Heat-bath dynamics of the paths of a 3-state Markov chain

A doubly infinite sequence of the letters a, b, c is a stationary Markov chain, whose transition matrix is [[1,2,0], [2,0,1], [1,1,1]]/3. At rate 1 each site is redrawn given all the others. Bound the generator's gap Δ in equilibrium.

All bounds are rounded outwards (lower ones down, upper ones up). The percentage width comes from the printed bounds, as does the percentage after “at least”, which is rounded down.

Minus the generator is H = Σhᵢ, with projectors hᵢ = 1 − (conditional average over site i). In each context, with a dot for that site, the odds of a:b:c are
1:4:0 in a·a
2:0:1 in b·a c·b
4:0:1 in b·b
1:2:1 in c·a
0:1:1 in c·c
Elsewhere its value is forced.
The moves connect all fillings of 4 or more sites, so only constants are invariant.

Path coupling gives Δ ≥ κ if a one-site difference between two copies always heals faster, by κ, than it spreads. The same update rule extends to forbidden configurations, so the copies may pass through those. The difference heals at rate 1, and spreads at the total variation by which it shifts a neighbour's law. When the site beyond is a, b, c, that is:
difference | left | right | worst total
a/b | 4/5, 2/15, 1/2 | 4/5, 1/5, 1 | 9/5
a/c | 1/5, 2/3, 1/4 | 3/10, 1/3, 1/2 | 7/6
b/c | 1, 4/5, 2/3 | 1/2, 2/15, 1/2 | 3/2
So κ = 1 − 9/5 = −4/5, which fails.

H² is H plus anticommutators, and only nearby ones can be negative. They obey {hᵢ,hⱼ} ≥ −c(hᵢ + hⱼ), with c the largest canonical correlation below 1 between the two sites, given the rest. The leading cases, one for each nonzero value:
context | joint weights | c²
a··a | [[1,4,0], [4,0,2], [0,0,0]] | 53/75
a··b | [[1,0,0], [4,0,1], [0,0,0]] | 1²/(1·5·5·1) = 1/25
b··a | [[2,8,0], [0,0,0], [1,2,1]] | 31/150
b··b | [[4,0,0], [0,0,0], [2,0,1]] | 4²/(4·3·6·1) = 2/9
b··c | [[0,4,0], [0,0,0], [0,1,1]] | 4²/(4·2·5·1) = 2/5
c··a | [[1,4,0], [2,0,1], [1,2,1]] | 80x² − 35x + 1 = 0, x = (35 + √905)/160
c··b | [[2,0,0], [4,0,1], [2,0,1]] | 1/12
c··c | [[0,2,0], [0,0,1], [0,1,1]] | 7/12
So c ≤ 0.841: H² ≥ (1 − 2c)H has coefficient −0.682 and fails.

The transfer matrix on a, b, c is [[1,2,0], [2,0,1], [1,1,1]]/3. From (x − 1)(9x² + 3x − 1) = 0 its top eigenvalue is 1, with left vector (5, 4, 2) and right (1, 1, 1). So P(aa) = 5/33, P(ab) = 10/33, P(ba) = 8/33, P(bc) = 4/33, P(ca) = 2/33, P(cb) = 2/33, P(cc) = 2/33.

Upper bounds. A test function Σₓe^(ikx)uₓ gives Δ ≤ f/S, its Dirichlet form over its variance, per site. Below, [w] is 1 where the string w occurs and 0 elsewhere. For u = [b] at k = π, f sums probability × rate × |change|² over one direction of each move that contributes: a(b→a)a 20/99 × 1/5 × 1; c(b→a)a 4/99 × 1/4 × 1; c(c→b)a 2/99 × 1/2 × 1; c(c→b)c 2/99 × 1/2 × 1. S is the Fourier sum of the covariances at all distances. The best few distinct bounds from each length of string, with k the best multiple of π/2 or π/3 for each u:
u | mean | covariance at distance 0, 1, … | k | S | f | Δ ≤
[a] | 5/11 | 30/121, −20/363, 50/1089 | π | 6/11 | 127/990 | 127/540
[b] | 4/11 | 28/121, −16/121, 76/1089 | π | 4/5 | 7/99 | 35/396
[a] − [b] | 1/11 | 98/121, −146/363, 244/1089 | π | 142/55 | 3/10 | 33/284
[b] − [c] | 2/11 | 62/121, −56/363, 118/1089 | π | 14/11 | 23/110 | 23/140
[ab] | 10/33 | 230/1089, −100/1089, 140/3267 | π | 58/99 | 128/1485 | 64/435
[ba] | 8/33 | 200/1089, −64/1089, 160/3267 | π | 248/495 | 178/1485 | 89/372
[aba] | 20/99 | 1580/9801, −400/9801, 160/3267 | π | 356/891 | 232/1485 | 174/445
[bab] | 16/99 | 1328/9801, −256/9801, 448/9801 | π | 1744/4455 | 548/4455 | 137/436
Optimizing u on 2, 3, 4, 5, 6 sites (4, 9, 20, 45, 101 parameters, 0.06 s) gives Δ ≤ 0.0727, 0.0533, 0.0526, 0.0525, 0.0524 at k = π.

Lower bounds. Let εₘ be the least nonzero level of m consecutive terms with the worst fixed boundary. Terms more than 1 apart commute, so their products are ≥ 0, and ‖h‖ ≤ 1. Squaring the block and adding its translates, as Knabe did, then gives Δ ≥ (mεₘ − 1)/(m − 1), which no length below makes positive. A semidefinite program also finds a γ for which H² − γH splits into positive m-term pieces and positive distant products, so Δ ≥ γ.
m | largest matrix | εₘ ≥ | that boundary | unknowns in the program | γ | seconds
2 | 7 | 0.1593 | a…a | 8 | fails (≈ −0.65) | 0.02
3 | 16 | 0.0538 | b…c | 62 | fails (≈ −0.051) | 0.03
4 | 36 | 0.0298 | a…c | 366 | 0.0332 | 0.1
5 | 81 | 0.0294 | a…c | 1983 | 0.0505 | 2
6 | 182 | 0.0328 | b…c | – | not run | 0.04
7 | 409 | 0.0324 | a…c | – | not run | 0.2

So 0.0505 ≤ Δ ≤ 0.0524, a width of 3.6% of the upper bound. The level ε₇ ≤ 0.0325, with 1, 2, 3, 11, 28, 38, 17% of its energy on successive terms, lies at least 35% below Δ: the ends put it inside the bulk gap.